A lower bound worked in full for ClSS, (3e, 3o)

The model geometry is Cs, with these bond lengths in Å: S1–S2 1.92; S2–Cl 2.11. Angle: Cl–S2–S1 111°. H is the Coulomb Hamiltonian of 3 electrons in the 3 natural orbitals of a ²A″ CASSCF/cc-pVTZ solution, with 23 inner orbitals (18 a′, 5 a″) kept full.

Orbitals (Cs labels; main atomic weights):
1 (a′): σ(S2–Cl); Cl 3p 61%, S2 3p 34%
2 (a″): π*(S1–S2); S1 3p 78%, S2 3p 21%
3 (a′): σ*(S2–Cl); S2 3p 45%, Cl 3p 35%

With E_pq = Σ_σ a†_pσ a_qσ, and leaving out the constant energy of the nuclei and inner orbitals, H = Σ h_pq E_pq + ½ Σ (pq|rs)(E_pq E_rs − δ_qr E_ps). The integrals below, rounded to whole millihartrees (mEh), define this finite model, whose lower bounds say nothing about the continuum. Those not related to them by permutation symmetry are zero.
h₁₁ = −1230, h₂₂ = −827, h₃₃ = −834, h₁₃ = 12
(11|11) = 453, (22|22) = 393, (33|33) = 451, (11|22) = 219, (11|33) = 438, (22|33) = 241
(12|12) = 3, (13|13) = 125, (23|23) = 5
(11|13) = 31, (12|23) = −4, (13|22) = −50, (13|33) = 3

Enclose its lowest doublet energy E by a trial state and a certificate short enough to check.

Energy bounds are rounded outwards (lower ones down, upper ones up), and floors on eigenvalues and the certificate's constant are rounded down. Gaps come from the printed energies.

The determinant Φ with occupations |210⟩ has E₀ = 2h₁₁ + h₂₂ + (11|11) + 2(11|22) − (12|12) = −2399. These orthogonal functions have its spin:
E₃₁²Φ/2, with coupling to Φ (13|13) = 125, lies −2h₁₁ + 2h₃₃ − (11|11) + (33|33) − 2(11|22) + 2(22|33) + (12|12) − (23|23) = 832 above it
On Φ and these, H − E₀ has the lower triangle [0; 125, 832]. The coefficients 1, −0.15 give E ≤ −2399 − 18.78/1.0225 ≤ −2417.36. Full CI, which is numerically exact, gives E ≤ −2417.476, so the correlation energy E₀ − E is 18.476 mEh.

On 3 electrons, H is a sum over pairs of K = (h + h′)/2 + v, where h and h′ act on the pair's two electrons and v is their repulsion. A doublet has on average 1.5 singlet and 1.5 triplet pairs. Each costs at least K's lowest eigenvalue for its spin (the D condition). The normalized pair 11 has 2×(−1230)/2 + 453 = −777.0, and 12 has (−1230 − 827)/2 + 219 ± 3. Here are K's blocks, as rounded lower triangles, each with a floor on its eigenvalues that was proved by exact elimination.
Singlet 11, 13, 22, 33: [−777.0; 52.3, −469.0; 3.0, −5.7, −434.0; 125.0, 12.7, 5.0, −383.0] ≥ −819.6
Singlet 12, 23: [−806.5; −48.0, −584.5] ≥ −816.5
Triplet 12, 23: [−812.5; 40.0, −594.5] ≥ −819.7
Triplet 13: −719.0
So E ≥ −1.5×819.6 − 1.5×819.7 ≥ −2459.0, a gap of 225% of the correlation energy.

Holes give the Q condition. The full shell has the Fock elements F₁₁ = −1230 + 453 + 2×219 − 3 + 2×438 − 125 = 409, F₂₂ = −827 + 393 + 2×219 − 3 + 2×241 − 5 = 478, F₃₃ = −834 + 451 + 2×438 − 125 + 2×241 − 5 = 845 and F₁₃ = −50, and the energy tr(h + F) = −1159. Its 3 holes have −F for h and the same repulsion, and form 1.5 singlet and 1.5 triplet pairs.
Singlet 11, 13, 22, 33: [44.0; 79.2, −64.0; 3.0, −5.7, −85.0; 125.0, 39.6, 5.0, −394.0] ≥ −428.2
Singlet 12, 23: [−221.5; −29.0, −415.5] ≥ −419.8
Triplet 12, 23: [−227.5; 21.0, −425.5] ≥ −427.8
Triplet 13: −314.0
So E ≥ −1159 − 1.5×428.2 − 1.5×427.8 = −2443.0, a gap of 138%.

Subtracting squares first does better. Let γ_pq = ⟨E_pq⟩ and Γ_pq,rs = Σ_στ ⟨a†_pσ a†_qτ a_sτ a_rσ⟩ = Γ_qp,sr = Γ_rs,pq in a real state, so that ⟨H⟩ = Σ h_pq γ_pq + ½ Σ (pr|qs) Γ_pq,rs. ‖B‖² is ⟨B†B⟩ summed over any spin components, P†_pq = a†_p↑a†_q↓ + a†_q↑a†_p↓ (one term if p = q), and σ_pq = a†_p σ a_q with Pauli's matrices.
s₁ = ‖P†₁₁ + 0.72P†₁₃ + 0.15P†₃₃‖² = 2.0593 − 1.5184γ₁₁ − 0.5409γ₃₃ − 1.656γ₁₃ + 0.5Γ₁₁,₁₁ + 0.5184Γ₁₃,₁₃ + 0.5184Γ₁₃,₃₁ + 0.01125Γ₃₃,₃₃ + 1.44Γ₁₁,₁₃ + 0.15Γ₁₁,₃₃ + 0.216Γ₁₃,₃₃
s₂ = ‖σ₁₃ − 0.15σ₃₁ + 0.02σ₂₂‖² = 0.0675γ₁₁ + 0.0012γ₂₂ + 3γ₃₃ − 2.045Γ₁₃,₁₃ − 1.0225Γ₁₃,₃₁ − 0.0012Γ₂₂,₂₂ + 0.9Γ₁₁,₃₃ − 0.068Γ₁₂,₂₃ − 0.034Γ₁₂,₃₂

In ⟨H⟩ − 101.9s₁ − 111.7s₂, these coefficients change:
constant: −2.0593×101.9 ≥ −209.85
γ₁₁: −1230 + 1.5184×101.9 − 0.0675×111.7 ≈ −1082.81
γ₂₂: −827 − 0.0012×111.7 ≈ −827.13
γ₃₃: −834 + 0.5409×101.9 − 3×111.7 ≈ −1113.98
γ₁₃: 24 + 1.656×101.9 ≈ 192.75
Γ₁₁,₁₁: 226.5 − 0.5×101.9 = 175.55
Γ₁₃,₁₃: 438 − 0.5184×101.9 + 2.045×111.7 ≈ 613.6
Γ₁₃,₃₁: 125 − 0.5184×101.9 + 1.0225×111.7 ≈ 186.39
Γ₂₂,₂₂: 196.5 + 0.0012×111.7 ≈ 196.63
Γ₃₃,₃₃: 225.5 − 0.01125×101.9 ≈ 224.35
Γ₁₁,₁₃: 62 − 1.44×101.9 ≈ −84.74
Γ₁₁,₃₃: 125 − 0.15×101.9 − 0.9×111.7 ≈ 9.19
Γ₁₂,₂₃: −8 + 0.068×111.7 ≈ −0.4
Γ₁₂,₃₂: −100 + 0.034×111.7 ≈ −96.2
Γ₁₃,₃₃: 6 − 0.216×101.9 ≈ −16.01
Sharing each, unrounded, among its equal moments gives new integrals, and a new K.
Singlet 11, 13, 22, 33: [−731.71; 8.23, −298.41; 3.00, −5.66, −433.87; 9.19, 56.83, 5.00, −665.28] ≥ −732.98
Singlet 12, 23: [−732.97; −0.12, −724.56] ≥ −732.98
Triplet 12, 23: [−738.97; −0.29, −734.56] ≥ −739.00
Triplet 13: at least −671.19
So E ≥ −209.85 − 1.5×732.98 − 1.5×739.00 = −2417.82, a gap of 1.9%, and with the short trial state −2417.82 ≤ E ≤ −2417.36.

What each square buys, with the weights optimized afresh each time:
square | E ≥ with those up to it | E ≥ with all but it
s₁ | −2441.3 | −2456.8
s₂ | −2417.8 | −2441.3

A semidefinite program over all squares of aa, a†a† and a†a (DQG) certifies −2417.499 (a gap of 0.12%, in 0.03 s). Adding T1 and T2′, the sums of two squares of cubic operators whose three-electron terms cancel, gives −2417.477 (exact but for rounding).